The lowest energy per electron in the attractive Hubbard model on the diamond lattice

Spin-½ electrons move on an infinite three-dimensional lattice with sites A and B in each cell. Each cell's bonds, with the far end's cell offset in brackets, are A–B, B–A(1,0,0), B–A(0,1,0), B–A(0,0,1). Each site has four bonds.

  H = −Σ_bonds t T_ij + Σ_sites U d_i,

with T_ij = Σ_σ (c†_iσ c_jσ + h.c.), n_i = n_i↑ + n_i↓ and d_i = n_i↑ n_i↓. Here t = 1 and U = −6. What is the least x = x_c for which H + xN ≥ 0 at every electron number N? Then −x_c is the infimum of the energy per electron.

Bounds are rounded outwards (lower ones down, upper ones up), and Lanczos's values of Δ up; a tiny safety margin can shift even round values. Percentages come from the printed bounds.

A lower bound on x_c. A pair of energy Δ shows that x_c ≥ −Δ/2. At wave vector k the one-electron levels solve ε² − 4 − 2 cos k₁ − 2 cos k₂ − 2 cos k₃ − 2 cos(k₁ − k₃) − 2 cos(k₁ − k₂) − 2 cos(k₂ − k₃) = 0. Apply c†_A↑ c†_A↓ + c†_B↑ c†_B↓, summed over the cells R with phase exp(ik·R) at k = (0, 0, 0), to the empty lattice. Lanczos's recursion from this state has the diagonal elements −6, 0, 0, 0, 0 and squared couplings 16, 12, 20, 13.6. Two vectors give Δ = −3 − √(9 + 16) ≤ −8.0000, and further ones −8.3245, −8.4631 and −8.5102.
A larger basis has every configuration, up to translation, that H reaches in a few steps from a pair within one site. With 82 of them, the lowest Δ is about −8.463 at k = (0, 0, 0), −8.228 at (0, 0, π/2), −7.885 at (0, 0, π), −8.136 at (0, π/2, π/2), −7.316 at (0, π, π), −8.079 at (2π/3, 2π/3, 2π/3) and −7.315 at (π, π/2, −π/2). At k = (0, 0, 0) the proved bounds are:
steps | configurations | x_c is at least
1 | 10 | 4.0000
2 | 34 | 4.1622
3 | 82 | 4.2315
4 | 166 | 4.2554
6 | 478 | 4.2710
7 | 726 | 4.2731
One electron at k = (0, 0, 0) has energy at most −4.0000, so x_c ≥ 4, which is no better.

An upper bound. Spread the terms of one cell of H + xN over equivalent places in a cluster operator h. The whole is then a positive sum of symmetric copies of h, so if the empty state is lowest in each, it is an exact ground state. The table has the least x for which this was proved, with each type of term's total shared equally and with the shares optimized. All sites are equivalent. Sites are named by position, so B100 is site B of cell (1,0,0).
row | sites | bonds | equal weights | optimized | excess over 4.2731 | seconds
(a) | A000 B000 | 1 | 5.773 | 5.773 | 35% | <0.1
(b) | A000 B000 A001 | 2 | 5.731 | 5.373 | 26% | <0.1
(c) | A000 B000 A001 A010 | 3 | 5.974 | 5.149 | 20% | <0.1
(d) | A000 B000 A001 A010 A100 | 4 | 6.272 | 5.001 | 17% | <0.1
(e) | B000 A001 B001 A010 B010 A011 | 6 | 5.052 | 5.052 | 18% | 0.1
(f) | A000 B000 A001 B001 A010 A100 | 5 | 6.177 | 4.922 | 15% | 0.4
(g) | A001 B001 B010 A011 B100 A101 A110 | 7 | 5.229 | 4.941 | 16% | 0.9
(h) | A001 B001 A002 B010 A011 B011 A101 | 6 | 6.187 | 4.865 | 14% | 0.8
(i) | B000 A001 B001 A010 B010 B100 A101 A110 | 8 | 5.014 | 5.014 | 17% | 3
(j) | A011 B011 A012 A021 B101 B110 A111 B111 | 7 | 6.310 | 4.805 | 12% | 3

Row (a), with sites numbered from 1 as listed, has bonds 12. At x = 5.78, take
  h = −4 T_12 − 12(d_1 + d_2)/2 + 11.56(n_1 + n_2)/2.
With 1, 2, … electrons the lowest levels are all positive: about 1.78, 0.02, 7.34, 11.12. So x_c ≤ 5.78. The table's 5.773 has a separate certificate, not shown, with less rounded coefficients.

Row (b) has bonds 12 23. At x = 5.38, take
  h = −4(T_12 + T_23)/2 − 3.255(d_1 + d_3)/2 − 8.745 d_2 + 4.01(n_1 + n_3)/2 + 6.75 n_2.
The levels are all positive: about 0.69, 0.01, 1.56, 2.16, 7.26, 9.52. So x_c ≤ 5.38. The table's 5.373 has a separate certificate.

Row (d) has bonds 12 23 24 25. At x = 5.01, take
  h = −4(T_12 + T_23 + T_24 + T_25)/4 − 4(d_1 + d_3 + d_4 + d_5)/4 − 8 d_2 + 4.016(n_1 + n_3 + n_4 + n_5)/4 + 6.004 n_2.
The levels are all positive: about 0.30, 0.008, 0.76, 0.86, 1.66, 1.75, 2.61, 2.65, 6.80, 8.04. So x_c ≤ 5.01. The table's 5.001 has a separate certificate.

Row (f) has bonds 12 23 25 26 34. At x = 4.93, take
  h = −2.553(T_12 + T_25 + T_26)/3 − 1.182 T_23 − 0.265 T_34 − 2.742(d_1 + d_5 + d_6)/3 − 7.333 d_2 − 2.085 d_3 + 0.16 d_4 + 2.589(n_1 + n_5 + n_6)/3 + 5.456 n_2 + 1.757 n_3 + 0.058 n_4.
The levels are all positive: about 0.003, 0.006, 0.06, 0.23, 0.76, 0.92, 1.48, 1.64, 2.49, 2.82, 6.64, 7.72. So x_c ≤ 4.93. The table's 4.922 has a separate certificate.

Row (j) is best, and equal weights reach only 5.014. Result: 4.2731 ≤ x_c ≤ 4.805. So no larger complex can lie more than 0.5319 per electron below the best of the trial states. The upper bound comes from row (j), by a separate certificate that is not shown.